Borromean windows of AABC and its parts, in Yukawa wells

Particles move in the three-dimensional continuum at zero total momentum, with H = Σkᵢpᵢ² + gΣxᵢⱼ v(rᵢⱼ), p = −i∇ and v(r) = −exp(−r)/r. Here k = ħ²/2m is 1/10 for A, 1 for B and 1/5 for C, and x is 0 for AA, 1 for AB, 0.19 for AC and 0.87 for BC. Like particles are bosons. For AAB, AAC, ABC and AABC, numbered as written, bound the critical g above which H has negative spectrum. Which can be bound while none of their parts is?

Bounds are rounded outwards (lower ones down, upper ones up), which can only narrow a proved window. The table's ratios come from the printed bounds, and are also rounded outwards.

Counting nodes at zero energy shows that p² + gv first binds at g₀ ∈ [1.6798, 1.6799]. So a pair binds at g₀(kᵢ + kⱼ)/x, which is in [1.847, 1.848] for AB, [2.652, 2.653] for AC and [2.316, 2.318] for BC.
If the kinetic energy T is at least Σaᵢⱼpᵢⱼ², with each pᵢⱼ conjugate to rᵢⱼ, then H ≥ 0 for g ≤ g₀ min(a/x). The naive shares (kᵢ + kⱼ)/(number of bodies − 1) drop each pair's overall motion, and Hall and Post's (kᵢ + kⱼ)(mᵢ + mⱼ)/Σm do not. Better still, take a simplex with squared edges Dᵢⱼ, put (Dⱼₗ − Dᵢₗ)/2Dᵢⱼ of each spectator's pₗ into pᵢⱼ, match T whenever pᵢ = −pⱼ and the rest vanish, and tune D until a is nearly proportional to x. Shares and their equations are exact rationals, used unrounded, and decimals of a/x are rounded down. In the other direction, a trial state has negative energy above g = ⟨T⟩/⟨−Σxv⟩.

AAB. For AB, the naive a/x = 11/20 gives 0.923, and Hall and Post's 0.5761 gives 0.967. Edges D₁₂ = 10 and D₁₃ = 14 give p₁₂ = (p₁ − p₂)/2 and p₁₃ = (p₁ − p₃)/2 + (1/7)p₂. Matching needs
a₁₂ + (25/98) a₁₃ = 0.2
(1/4) a₁₂ + 1.4133 a₁₃ ≈ 1.1
so T ≈ 0.001512 p₁₂² + 0.7781 (p₁₃² + p₂₃²). Now a/x ≥ 0.7780, and nothing binds up to 1.306. A Gaussian with ⟨r²⟩ ≈ (2.90, 4.05) has ⟨T⟩ ≤ 0.8663 and ⟨Σxv⟩ ≤ −0.4102, so its energy is negative from g = 2.112.

AAC. For AC, the naive a/x = 15/19 gives 1.326, and Hall and Post's 18/19 gives 1.591. Edges D₁₂ = 21 and D₁₃ = 17 give p₁₂ = (p₁ − p₂)/2 and p₁₃ = (p₁ − p₃)/2 − (2/17)p₂. Matching needs
a₁₂ + 0.7630 a₁₃ ≈ 0.2
(1/4) a₁₂ + 1.1462 a₁₃ ≈ 0.3
so T ≈ 0.0003622 p₁₂² + 0.2617 (p₁₃² + p₂₃²). Now a/x ≥ 1.377, and nothing binds up to 2.313. A Gaussian with ⟨r²⟩ ≈ (5.00, 4.05) has ⟨T⟩ ≤ 0.2911 and ⟨Σxv⟩ ≤ −0.07794, so its energy is negative from g = 3.735.

ABC. For AB, AC and BC, the naive a/x = (11/20, 15/19, 20/29) gives 0.923, and Hall and Post's (0.7562, 1.480, 15/29) gives only 0.868. Edges D₁₂ = 39, D₁₃ = 27 and D₂₃ = 46 give p₁₂ = (p₁ − p₂)/2 + (19/78)p₃, p₁₃ = (p₁ − p₃)/2 + (7/54)p₂ and p₂₃ = (p₂ − p₃)/2 − (3/23)p₁. Matching needs
a₁₂ + 0.1372 a₁₃ + 0.3974 a₂₃ ≈ 1.1
0.0657 a₁₂ + a₁₃ + 0.1366 a₂₃ ≈ 0.3
0.5529 a₁₂ + 0.3964 a₁₃ + a₂₃ ≈ 1.2
so T ≈ 0.8025 p₁₂² + 0.1522 p₁₃² + 0.6959 p₂₃². Now a/x ≥ (0.8025, 0.8009, 0.7999), and nothing binds up to 1.343. A Gaussian with ⟨r²⟩ ≈ (3.99, 2.82, 4.68) has ⟨T⟩ ≤ 0.9087 and ⟨Σxv⟩ ≤ −0.4174, so its energy is negative from g = 2.178.

AABC. For AB, AC and BC, the naive a/x = (11/30, 10/19, 0.4597) gives 0.615, and Hall and Post's (0.4653, 0.9109, 0.3183) gives only 0.534. Edges D₁₂ = 32, D₁₃ = 46, D₁₄ = 35 and D₃₄ = 52 give p₁₂ = (p₁ − p₂)/2, p₁₃ = (p₁ − p₃)/2 + (7/46)p₂ + (17/92)p₄, p₁₄ = (p₁ − p₄)/2 + (3/70)p₂ + (3/35)p₃ and p₃₄ = (p₃ − p₄)/2 − (11/104)(p₁ + p₂). Matching needs
a₁₂ + 0.2420 a₁₃ + 0.4180 a₁₄ ≈ 0.2
(1/4) a₁₂ + 1.4253 a₁₃ + (17/98) a₁₄ + 0.3670 a₃₄ ≈ 1.1
(1/4) a₁₂ + 0.1004 a₁₃ + 1.2947 a₁₄ + 0.1554 a₃₄ ≈ 0.3
0.9379 a₁₃ + 0.6861 a₁₄ + a₃₄ ≈ 1.2
so T ≈ 0.0005729 p₁₂² + 0.6186 (p₁₃² + p₂₃²) + 0.1190 (p₁₄² + p₂₄²) + 0.5382 p₃₄². Now a/x ≥ (0.6186, 0.6264, 0.6185), and nothing binds up to 1.038. A Gaussian with ⟨r²⟩ ≈ (2.87, 4.08, 3.17, 4.62) has ⟨T⟩ ≤ 1.115 and ⟨Σxv⟩ ≤ −0.6622, so its energy is negative from g = 1.684.

Sums of correlated Gaussians (their number and time in brackets) give upper bounds. The last column is the critical g relative to the g at which one of the cluster's pairs first binds, so it is at most 1.
cluster | critical g ≥ | ≤, small basis | ≤, large basis | ratio
AAB | 1.306 | 1.581 (8, 0.2 s) | 1.572 (32, 1 s) | [0.706, 0.852]
AAC | 2.313 | 2.612 (8, 0.1 s) | 2.578 (32, 0.9 s) | [0.871, 0.973]
ABC | 1.343 | 1.678 (8, 0.1 s) | 1.638 (32, 0.6 s) | [0.726, 0.887]
AABC | 1.038 | 1.368 (10, 0.2 s) | 1.353 (48, 4.2 s) | [0.561, 0.733]
AAB is bound with no bound part for 1.572 < g ≤ 1.847. AAC is bound with no bound part for 2.578 < g ≤ 2.652. ABC is bound with no bound part for 1.638 < g ≤ 1.847. AABC has negative spectrum before any pair does, but AAB is only excluded up to 1.306, so which of them binds first is undecided.